The 2pπ level of AlN¹⁹⁺ at R = 1 bohr

An electron in ℝ³ has H = −½Δ − 13/r_A − 7/r_B in atomic units, with A and B fixed 1 apart. In ξ = r_A+r_B and η = r_B−r_A, 2pπ has axial angular momentum m = 1, no node in ξ and no node in η. We enclose the 2pπ eigenvalue E.

Bounds are rounded outwards (lower ones down, upper ones up). Gaps and percentages come from the printed numbers, unless stated otherwise.

At R = 0 the level is the 2p state of charge 20, at −50. At large R, 2pπ becomes A's n = 2 parabolic state with n₁ = 0, n₂ = 0, at −169/8. The multipole series −169/8 − 7/R + 42/(169R³) estimates −27.88, without proof.

With E = −2p², 2r_Ar_B(H−E) splits into
X = −∂(ξ²−1)∂ + 1/(ξ²−1) + p²(ξ²−1) − 20ξ on ξ > 1 and Y = −∂(1−η²)∂ + 1/(1−η²) + p²(1−η²) − 6η on |η| < 1.
Let α be X's lowest eigenvalue, and β Y's lowest. Both grow with p, and they cancel at the p of 2pπ. So any p and λ with α ≥ λ ≥ −β prove E ≥ −2p², and the reverse inequalities prove the reverse.

For a lower bound take p = 3.75 and λ = −8.5, and put ν = 20/2p = 8/3 and x = 7.5(ξ−1). Expand in Laguerre functions, f = √x e^(−x/2) Σ cₖLₖ⁽¹⁾(x), whose squared norms go as the binomials C(k+1,1). X is the diagonal 15(k+1) − ν(ν−1) − 20, plus D†D with D = x d/dx + x/2 − 5/3, minus 3.75/(x+15). D†D is a sum of squares that link neighbouring k. The last term is −1/4 plus more squares, since f²x/(x+15) is the minimum of (f−d)² + xd²/15 over a second series d with coefficients dₖ. Dropping the squares that reach k ≥ 2 can only lower X + 8.5. It leaves a diagonal tail ≥ 28.8 and this form, exact in the proof and rounded here:
−1.194c₀² + 27.61c₁² + (1.167c₀ + 2c₁)² + 0.25(c₀ − d₀)² + 0.5(c₁ − d₁)² + 0.03333(d₀ − d₁)².
Gaussian elimination, here and below on the exact form, gives the pivots 0.283 (d₀), 0.196 (c₀), 0.525 (d₁), 4.30 (c₁). Each negative one counts an eigenvalue under λ, and with no negative pivot, α ≥ −8.5.

On series Σ (2l+1)uₗPₗ⁽¹⁾(η) of associated Legendre functions, Y − 8.5 has the form Σ C(l+1,2)[(2l+1)(l²+l−14.5)uₗ² + 6(l+2)(uₗ−uₗ₊₁)² + 14.0625(l+2)(l+3)(uₗ−uₗ₊₂)²/(2l+3)]. Dropping the squares that reach l ≥ 7 leaves a tail ≥ 41.5 and this symmetric 6×6 band matrix:
l | diagonal | to l+1 | to l+2 | pivot
1 | 14.25 | −18 | −33.75 | 14.3
2 | 83.04 | −72 | −120.5 | 60.3
3 | 462 | −180 | −281.3 | 164
4 | 1692 | −360 | −536.9 | 432
5 | 3829 | −630 | – | 739
6 | 8674 | – | – | 2862
With no negative pivot, β ≥ 8.5 and E ≥ −2(3.75)² ≥ −28.13.

For an upper bound keep every square, but set the coefficients with k ≥ 2 or l ≥ 7 to zero, which can only raise α and β. At p = 3.73, λ = −8.5 and ν = 1000/373, X + 8.5 gives
−1.337c₀² + 27.17c₁² + (1.181c₀ + 2c₁)² + 2(0.1810c₁)² + 0.25(c₀ − d₀)² + 0.5(c₁ − d₁)² + 0.03351(d₀ − d₁)² + 0.1005d₁²,
which is about −3.5 at (d₀, c₀, d₁, c₁) = (7, 9, 0, −1), so α < −8.5. Y − 8.5 gives Σ C(l+1,2)[(2l+1)(l²+l−14.5)uₗ² + 6(l+2)(uₗ−uₗ₊₁)² + 13.9129(l+2)(l+3)(uₗ−uₗ₊₂)²/(2l+3)], which is about −4292 at (u₁, u₂, u₃, u₄, u₅, u₆) = (200, 91, 35, 11, 3, 1). So β < 8.5 and E < −27.82.

Keeping N Laguerre and L Legendre terms, and tuning p, gives these bounds on E. The spreads are the distances between the two bounds on α, and on β, at the true p.
N | L | α spread | β spread | lower | upper | gap/(−E) | time
0 | 0 | – | – | −79.3 | none | – | 9 ms
2 | 2 | 0.0003 | 12 | −64.1 | −24.8 | 140% | 10 ms
2 | 4 | 0.0003 | 2 | −33.0 | −27.7 | 19% | 10 ms
2 | 6 | 0.0003 | 0.04 | −28.060 | −27.995 | 0.23% | 9 ms
2 | 8 | 0.0003 | 0.0002 | −27.99912 | −27.99825 | 0.0031% | 10 ms
3 | 10 | 1×10⁻⁶ | 4×10⁻⁷ | −27.9983584 | −27.9983559 | 8.9×10⁻⁶% | 10 ms
The first row, with no squares, solves 4p + 10/p − 100/p² = 24.25. With long cuts but one whole group of squares omitted, the bound is −56.6 without p²(1−η²) (102% too low), −32.0 without 6(1−η) (14% too low), −29.8 without D†D (6.4% too low) and −28.050 without the differences of the dₖ (0.18% too low). The estimate −27.88 was 0.42% too high.

Uncertified, the eigenfunctions of X and Y for 2pπ have ⟨ξ⟩ = 1.309, ⟨ξ²⟩ = 1.760, ⟨η⟩ = 0.692 and ⟨η²⟩ = 0.529. So ⟨1/r_A⟩ = 2(1.309 + 0.692)/(1.760 − 0.529) = 3.25, ⟨1/r_B⟩ = 2(1.309 − 0.692)/(1.760 − 0.529) = 1.00. Their unrounded values give ⟨−½Δ⟩ = 21.3 and, by the virial theorem, dE/dR = 6.7.

Changing B's charge at R = 1, cuts that reach a gap of 0.01% before rounding give:
Z_B | p | N | L | E
0 | 3.3 | 2 | 8 | [−21.127, −21.124]
1.75 | 3.4 | 2 | 8 | [−22.821, −22.819]
3.5 | 3.5 | 2 | 8 | [−24.530, −24.528]
5.25 | 3.6 | 2 | 8 | [−26.255, −26.254]
7 | 3.7 | 2 | 8 | [−28.000, −27.998]
8.75 | 3.9 | 2 | 8 | [−29.770, −29.766]
10.5 | 4.0 | 3 | 8 | [−31.579, −31.577]
The lowest m = 1 level is concave in Z_B, with slope −⟨1/r_B⟩, so the chords beside 7 prove 0.996 ≤ ⟨1/r_B⟩ ≤ 1.02.